Building a superpotential for a sum of two powers, one function at a time

In the continuum in three dimensions, H = −∇² + V(r) (ħ = 1, mass ½), with V(r) = r − 4/√r. Bound the lowest level E with ℓ = 0 and with ℓ = 1 by factorizing H. Errors are relative to the kinetic energy.

Bounds are rounded outwards (lower ones down, upper ones up). Errors come from the printed numbers, unless stated otherwise.

For ℓ = 0 and any φ(r), let A = d/dr − 1/r + φ. On reduced radial functions H = A†A + L, where L = V + φ′ + 2φ/r − φ², so E ≥ inf L (Barta), as A†A ≥ 0. If the solution of Au = 0 has a finite norm and energy, it gives the upper bound ⟨L⟩. Maximizing inf L is a convex problem. Of 33 candidate terms, each step adds the one that does best and can be rounded and proved in interval arithmetic, with near ties going to the shorter formula. A few of the others, picked by rank, are compared with it, using unrounded and uncertified optima. The tables give each step's bounds, L at a few radii, and the time to round and prove the lower bound. Errors are measured from the middle of the node count's interval.

1. Alone, √(0.5 + r) leaves an error of 9.8%. Using a constant instead would make it 3.7 times as large, and using 1/(5 + r) instead would make it 5.1 times as large. With φ = √(0.5 + r), L = −4/√r − 0.5 + 2√(0.5 + r)/r + 0.5/√(0.5 + r) ≥ −1.7, tightest at r ≈ 0.66. Here u = r exp(−2(0.5 + r)^(3/2)/3).
2. Adding r e^(−0.5r) removes 72% of the error. That gain would be 99% as large with r/(4 + r²), 12% with 1/(5 + r) and under 1% with 1/r. With φ = 0.7√(0.5 + r) + 0.61r e^(−0.5r), L = −4/√r − 0.245 + 0.51r + 1.4√(0.5 + r)/r + 0.35/√(0.5 + r) − 0.854r√(0.5 + r)e^(−0.5r) + 1.83e^(−0.5r) − 0.305r e^(−0.5r) − 0.3721r²e^(−r) ≥ −1.587, tightest at r ≈ 0.41 and 1.2. Here u = r exp(−7(0.5 + r)^(3/2)/15 + 2.44e^(−0.5r) + 1.22r e^(−0.5r)).
3. Adding 1/(0.2 + r) removes 84% of the error. That gain would be 78% as large with r e^(−0.25r²), 38% with a constant and under 1% with 1/r. With φ = √(0.5 + r) + 0.136r e^(−0.5r) − 0.088/(0.2 + r), φ′ = 0.5/√(0.5 + r) + 0.068(2 − r)e^(−0.5r) + 2.2/(1 + 5r)² and L ≥ −1.5495, tightest at r ≈ 0.46 and 1.7.
4. Adding r/(4 + r²) removes 75% of the error. That gain would be 99% as large with a constant. With φ = √(0.5 + r) + 0.28r e^(−0.5r) − 0.0958/(0.2 + r) − 0.4166r/(4 + r²), φ′ = 0.5/√(0.5 + r) + 0.14(2 − r)e^(−0.5r) + 2.395/(1 + 5r)² + 0.4166(2 + r)(r − 2)/(4 + r²)² and L ≥ −1.544, tightest at r ≈ 1.4.

A validated node count gives −1.5421844 < E < −1.5421843, with a kinetic energy near 1.61.
step | lower | error | upper | error | L(0.2) | L(0.55) | L(1) | L(1.6) | L(3) | time
1 | −1.7 | 9.8% | −1.5381 | 0.25% | −0.48 | −1.68 | −1.64 | −1.51 | −1.29 | 10 ms
2 | −1.587 | 2.8% | −1.5395 | 0.17% | −1.353 | −1.576 | −1.581 | −1.561 | −0.996 | 30 ms
3 | −1.5495 | 0.45% | −1.542155 | 0.0018% | −1.4844 | −1.5478 | −1.5441 | −1.5494 | −1.5009 | 50 ms
4 | −1.544 | 0.11% | −1.542173 | 0.00070% | −1.5423 | −1.5439 | −1.5439 | −1.5438 | −1.4969 | 80 ms

Refitting without one term multiplies the final unrounded error by 72 (√(0.5 + r)), 7.1 (r e^(−0.5r)), 25 (1/(0.2 + r)) and 4.1 (r/(4 + r²)). At step 2 the dual optimum (uncertified), the lowest-energy distribution that these terms can't rule out, puts probabilities 0.203 and 0.797 at r ≈ 0.408 and 1.21. Its ⟨r⟩ ≈ 1.05 and ⟨V⟩ ≈ −3.12 compare with the true 1.10 and −3.15.

For ℓ = 1, L = V + φ′ + 4φ/r − φ².

1. Alone, √r leaves an error of 0.92%. Using √(0.5 + r) instead would make it 6.7 times as large, and using a constant instead would make it 27 times as large. With φ = 0.96√r, L = 0.32/√r + 0.0784r ≥ 0.378, tightest at r ≈ 1.6. Here u = r² exp(−0.64r^(3/2)).
2. Adding r/√(25 + r²) removes 96% of the error. That gain would be 94% as large with r/(1 + r²). With φ = 0.914√r + 0.1907r/√(25 + r²), L = 0.113/√r + 0.164604r + 0.9535/√(25 + r²) − 0.3485996r^(3/2)/√(25 + r²) − 0.03636649r²/(25 + r²) − 0.1907r²/(25 + r²)^(3/2) ≥ 0.39295, tightest at r ≈ 1.2 and 2.5. Here u = r² exp(−457r^(3/2)/750 − 0.1907√(25 + r²)).
3. Adding r e^(−r) removes 56% of the error. That gain would be 55% as large with r/(0.25 + r²). With φ = 0.889√r + 0.267r/√(25 + r²) + 0.0248r e^(−r), L = 0.0005/√r + 0.209679r + 1.335/√(25 + r²) − 0.474726r^(3/2)/√(25 + r²) − 0.071289r²/(25 + r²) − 0.267r²/(25 + r²)^(3/2) + 0.124e^(−r) − 0.0248r e^(−r) − 0.0440944r^(3/2) e^(−r) − 0.0132432r²e^(−r)/√(25 + r²) − 0.00061504r²e^(−2r) ≥ 0.39334, tightest at r ≈ 1.1 and 2.4.

A validated node count gives 0.39365039 < E < 0.39365040, with a kinetic energy near 1.70.
step | lower | error | upper | error | L(0.5) | L(1.1) | L(1.8) | L(2.5) | L(4) | time
1 | 0.378 | 0.92% | 0.39376 | 0.0064% | 0.492 | 0.391 | 0.380 | 0.398 | 0.474 | 6 ms
2 | 0.39295 | 0.041% | 0.39365118 | 0.000046% | 0.4066 | 0.39310 | 0.39323 | 0.39295 | 0.40248 | 30 ms
3 | 0.39334 | 0.018% | 0.39365106 | 0.000039% | 0.39436 | 0.39335 | 0.39346 | 0.39337 | 0.40363 | 50 ms

At step 2 the dual optimum (uncertified), the lowest-energy distribution that these terms can't rule out, puts probabilities 0.53 and 0.47 at r ≈ 1.19 and 2.54. Its ⟨r⟩ ≈ 1.82 and ⟨V⟩ ≈ −1.30 compare with the true 1.83 and −1.30.

These factorizations alone put the excitation energy between 1.9355 and 1.9377.